Stacking of close-packed layers, with J₁, J₂, J₃, J₄ and K

An infinite stack of close-packed layers has each layer in position A, B or C, unlike the one below. Let σᵢ = +1 if the step to layer i is A→B, B→C or C→A, and −1 otherwise. The energy is the sum over i of w = −J₁σᵢ₋₁σᵢ − J₂σᵢ₋₂σᵢ − J₃σᵢ₋₃σᵢ − J₄σᵢ₋₄σᵢ − Kσᵢ₋₄σᵢ₋₃σᵢ₋₁σᵢ. Bound the least energy per layer, E₀, over all sequences, for (J₁, J₂, J₃, J₄, K) = (2, −1, −2, −1, −2), (1, −1, 2, 1, −2) and (2, 1, −5, −4, −3).

Call a layer h if its two neighbours have the same position, and c otherwise. Then σ changes sign exactly at the h layers, so the letters fix every term. A sequence is a walk v → v′ on 8 states, the last three symbols, and w(x) is the cost of appending x. For any function u, u(v′) − u(v) telescopes, so E₀ ≥ min [w + u(v′) − u(v)] over all steps. Any cycle's mean cost is an upper bound, and the best u reaches the minimum mean cycle.

For (2, −1, −2, −1, −2), no step is cheaper than appending c to hch, so E₀ ≥ −2 − 1 − 2 + 1 − 2 = −6. Let fₖ(v) = min [w + fₖ₋₁(v′)], with f₀ = 0, be the least cost of k steps from v.

v | w(c) | w(h) | f₁ | f₂ | f₃ | f₄ | f₅ | f₆
ccc | 4 | −4 | −4 | −8 | −10 | −12 | −16 | −20
cch | −4 | 4 | −4 | −6 | −8 | −12 | −16 | −18
chc | −2 | 2 | −2 | −4 | −8 | −12 | −14 | −16
chh | 2 | −2 | −2 | −6 | −10 | −12 | −16 | −20
hcc | −2 | 2 | −2 | −6 | −10 | −12 | −14 | −18
hch | −6 | 6 | −6 | −8 | −10 | −14 | −18 | −20
hhc | −4 | 4 | −4 | −6 | −10 | −14 | −16 | −18
hhh | −4 | 4 | −4 | −8 | −10 | −14 | −18 | −20

Cutting the walk into free pieces of k steps gives E₀ ≥ min fₖ/k = −6, −4, −10/3, −7/2, −18/5, −10/3. Karp's algorithm finds the cycle (ccch) = 8H, which gives E₀ ≤ −3, leaving gaps of 43%, 14%, 4.8%, 7.1%, 8.6%, 4.8%. Gaps are relative to the full range of the energy per layer, from the minimum to the maximum mean cycle, 7. Take u = min [fₖ + 3k] over k = 0 to 6. Then no excess Δ = w + u(v′) − u(v) + 3 is negative:

v | u | Δ(c) | Δ(h)
ccc | −2 | 7 | 0
cch | −1 | 0 | 6
chc | 0 | 0 | 2
chh | −2 | 5 | 0
hcc | −1 | 0 | 5
hch | −3 | 0 | 10
hhc | −2 | 0 | 6
hhh | −3 | 0 | 7

Δ vanishes along cch → chc → hcc → ccc → cch, which repeats (ccch), the polytype 8H with layers ABCABACB, so E₀ = (J₃ + 2J₄ − J₁)/2 = −3. No other cycle ties. A cheapest fault, …(ccch) chccch (ccch)…, pays 2 on chc → hch. Now vary J₃ alone. As E₀ is concave, certificates at the crossings and limits (not shown) prove the whole table.

a ground state | E₀ | range
(cch) = 6H | (2 + 3J₃)/3 | J₃ ≤ −16/3
(ccch) = 8H | (J₃ − 4)/2 | −16/3 ≤ J₃ ≤ 0
(ch) = 4H | −2 | 0 ≤ J₃ ≤ 4
(c) = 3C | 2 − J₃ | J₃ ≥ 4

For (1, −1, 2, 1, −2), no step is cheaper than appending h to chc, so E₀ ≥ 1 − 1 − 2 − 1 − 2 = −5.

v | w(c) | w(h) | f₁ | f₂ | f₃ | f₄
ccc | −1 | 1 | −1 | −2 | −5 | −6
cch | 3 | −3 | −3 | −6 | −7 | −10
chc | 5 | −5 | −5 | −8 | −13 | −16
chh | −3 | 3 | −3 | −4 | −7 | −10
hcc | −3 | 3 | −3 | −4 | −5 | −8
hch | −3 | 3 | −3 | −8 | −11 | −16
hhc | −1 | 1 | −1 | −4 | −7 | −10
hhh | −5 | 5 | −5 | −6 | −9 | −12

So E₀ ≥ min fₖ/k = −5, −4, −13/3, −4. Karp's algorithm finds the cycle (ch) = 4H, which gives E₀ ≤ −4, leaving gaps of 11%, 0, 3.7%, 0. Gaps are relative to the full range, 9. Take u = min [fₖ + 4k] over k = 0 to 4. Then no excess Δ = w + u(v′) − u(v) + 4 is negative:

v | u | Δ(c) | Δ(h)
ccc | 0 | 3 | 5
cch | 0 | 6 | 1
chc | −1 | 10 | 0
chh | 0 | 1 | 6
hcc | 0 | 1 | 7
hch | 0 | 0 | 7
hhc | 0 | 3 | 5
hhh | −1 | 0 | 9

Δ vanishes along hch → chc → hch, which repeats (ch), the polytype 4H with layers ABCB, so E₀ = J₂ − J₄ + K = −4. No other cycle ties. A cheapest fault, …(ch) hch (ch)…, pays 7 on hch → chh, 1 on chh → hhc and 5 on hhc → hch, or 13 in all. Now vary J₃ alone.

a ground state | E₀ | range
(cch) = 6H | (5 + 3J₃)/3 | J₃ ≤ −17/3
(ch) = 4H | −4 | −17/3 ≤ J₃ ≤ 5
(c) = 3C | 1 − J₃ | J₃ ≥ 5

For (2, 1, −5, −4, −3), no step is cheaper than appending h to chh, so E₀ ≥ 2 − 1 − 5 − 4 − 3 = −11.

v | w(c) | w(h) | f₁ | f₂ | f₃ | f₄
ccc | 9 | −9 | −9 | −16 | −25 | −30
cch | −7 | 7 | −7 | −16 | −21 | −30
chc | −9 | 9 | −9 | −14 | −23 | −30
chh | 11 | −11 | −11 | −14 | −21 | −26
hcc | −5 | 5 | −5 | −14 | −21 | −30
hch | −5 | 5 | −5 | −14 | −19 | −28
hhc | −7 | 7 | −7 | −12 | −21 | −28
hhh | −3 | 3 | −3 | −10 | −15 | −24

So E₀ ≥ min fₖ/k = −11, −8, −25/3, −15/2. Karp's algorithm finds the cycle (ccch) = 8H, which gives E₀ ≤ −15/2, leaving gaps of 21%, 3.0%, 5.1%, 0. Gaps are relative to the full range, 33/2. Take u = min [fₖ + (15/2)k] over k = 0 to 4. Then no excess Δ = w + u(v′) − u(v) + 15/2 is negative:

v | u | Δ(c) | Δ(h)
ccc | −5/2 | 33/2 | 0
cch | −1 | 0 | 12
chc | −3/2 | 0 | 18
chh | −7/2 | 22 | 0
hcc | 0 | 0 | 23/2
hch | 0 | 1 | 9
hhc | 0 | 1/2 | 29/2
hhh | 0 | 9/2 | 21/2

Δ vanishes along cch → chc → hcc → ccc → cch, which repeats (ccch), the polytype 8H with layers ABCABACB, so E₀ = (J₃ + 2J₄ − J₁)/2 = −15/2. No other cycle ties. A cheapest fault, …(ccch) cch (ccch)…, pays 23/2 on hcc → cch. Now vary J₃ alone.

a ground state | E₀ | range
(cch) = 6H | (4 + 3J₃)/3 | J₃ ≤ −38/3
(ccch) = 8H | (J₃ − 10)/2 | −38/3 ≤ J₃ ≤ 2/3
(ccchhh) = 12H | −14/3 | 2/3 ≤ J₃ ≤ 10/3
(chhh) = 8H | (−6 − J₃)/2 | 10/3 ≤ J₃ ≤ 34/3
(chh) = 9R | (8 − 3J₃)/3 | J₃ ≥ 34/3